A strict-correlation bound on the ground state of five electrons hopping on 11 sites of a triangular lattice

A finite lattice model has five spin-polarized electrons, at most one per site. Along two unit vectors at 60°, the sites are A (1,0), B (2,0), C (3,0), D (1,1), E (2,1), F (0,2), G (1,2), H (2,2), J (0,3), K (1,3), L (2,3):

  A B C
   D E
  F G H
   J K L

The Coulomb pair energy 60/r is rounded to w = 60, 35, 30, 23, 20, 17 at squared distances r² = 1, 3, 4, 7, 9, 13. A trap 12r² around G gives the rounded site energies v = A 48, B 36, C 48, D 12, E 12, F 12, G 0, H 12, J 12, K 12, L 36. With n_i counting the particles on site i, the Hamiltonian is Ĥ = T + Σ v_i n_i + W, where W is the total repulsion and T hops with amplitude −t = −10 along the bonds AB, AD, BC, BD, BE, CE, DE, DF, DG, EG, EH, FG, FJ, GH, GJ, GK, HK, HL, JK, KL. E₀ is its lowest eigenvalue.

Bounds are rounded outwards (lower ones down, upper ones up). Gaps come from the printed numbers.

The pair energies are
   B  C  D  E  F  G  H  J  K  L
A 60 30 60 35 35 30 23 23 20 17
B    60 60 60 30 35 30 23 23 20
C       35 60 23 30 35 20 23 23
D          60 60 60 35 35 30 23
E             35 60 60 30 35 30
F                60 30 60 35 23
G                   60 60 60 35
H                      35 60 60
J                         60 30
K                            60

Upper bounds. Without hopping, the best configuration (list of occupied sites) is AEFJL, with repulsion 35 + 35 + 23 + 17 + 35 + 30 + 30 + 60 + 23 + 30 = 318 and site energy 120, so E₀ ≤ 438. A trial vector from diagonalizing 462 states gives E₀ ≤ 383.36, with ⟨n⟩ = A 0.75, B 0.22, C 0.56, D 0.23, E 0.35, F 0.69, G 0.19, H 0.27, J 0.74, K 0.32, L 0.68. Gaps are relative to the 54.64 that hopping gains.

Lower bounds. For any potential u, Ĥ = (T + Σ (v_i + u_i) n_i) + (W − Σ u_i n_i). The first part describes free fermions, and is at least the sum of its lowest filled levels, which are rounded down here. The second is classical, and is at least its minimum over the 462 configurations.
1. Take u = 0. The filled levels sum to −30.54 − 4.21 − 0.11 + 16.26 + 18.57 = −0.03. The classical minimum is 284, at ACFJL. So E₀ ≥ 283.97 (gap 182%).
2. Take u = −v, which leaves bare hopping. The filled levels sum to −40.79 − 24.58 − 15.13 − 5.77 − 1.67 = −87.94. The classical minimum is 318 + 120 = 438, at AEFJL. So E₀ ≥ 350.06 (gap 61%).
3. Take the mean field of the trial occupations, Σ_{j≠i} w_ij ⟨n_j⟩, rounded and shifted: u = (1, 61, 8, 86, 66, 37, 101, 65, 28, 63, 0). The filled levels sum to 24.75 + 32.31 + 41.36 + 49.93 + 53.15 = 201.50. The classical minimum is 453 − 376 = 77, at BDGHK. So E₀ ≥ 278.50 (gap 192%).
4. Maximize over u, which is Kohn–Sham theory with the strictly correlated functional, and round: u = (0.5, 23.5, 0.5, 52.5, 49, 31, 59.5, 37.5, 32, 39, 0). The filled levels sum to 12.37 + 26.69 + 30.90 + 43.60 + 48.47 = 162.03. The classical minimum is 314 − 108.5 = 205.5, at ACFHK (tied with ACGJL, AEFJL, AEFKL, BDHJL, BEFJL and CDFHK). So E₀ ≥ 367.53 (gap 29%).

Before u is rounded, mixtures of the free ground states and of the classical minima share one density, A 0.61, B 0.29, C 0.53, D 0.26, E 0.32, F 0.58, G 0.26, H 0.42, J 0.67, K 0.33, L 0.74 (uncertified; rounding makes them total 5.01). The gap of 15.83 has two sources: the trial vector lies 3.52 above step 4's sum of levels and 12.31 above its classical minimum. Eight of the vector's likeliest configurations are
configuration | repulsion W | Σu | W − Σu above its minimum | probability
AEFJL | 318 | 112.5 | 0 | 0.097
ACFJL | 284 | 64 | 14.5 | 0.097
ACFHJ | 314 | 101.5 | 7 | 0.049
ACGJL | 298 | 92.5 | 0 | 0.044
AEFKL | 325 | 119.5 | 0 | 0.040
ACFKL | 289 | 71 | 12.5 | 0.039
ACDJL | 296 | 85.5 | 5 | 0.033
ACFHK | 314 | 108.5 | 0 | 0.026

Changing the hopping, with u optimized anew and each gap relative to that hopping's gain:
t | E₀ ≥, with u = 0 | E₀ ≥, best u | E₀ ≤ | gap
1 | 328.8 | 434.97 | 436.88 | 171%
3 | 321.3 | 421.90 | 429.30 | 85%
10 | 283.9 | 367.53 | 383.36 | 29%
30 | 126.0 | 199.19 | 218.97 | 9.0%
100 | −482.5 | −411.75 | −390.80 | 2.5%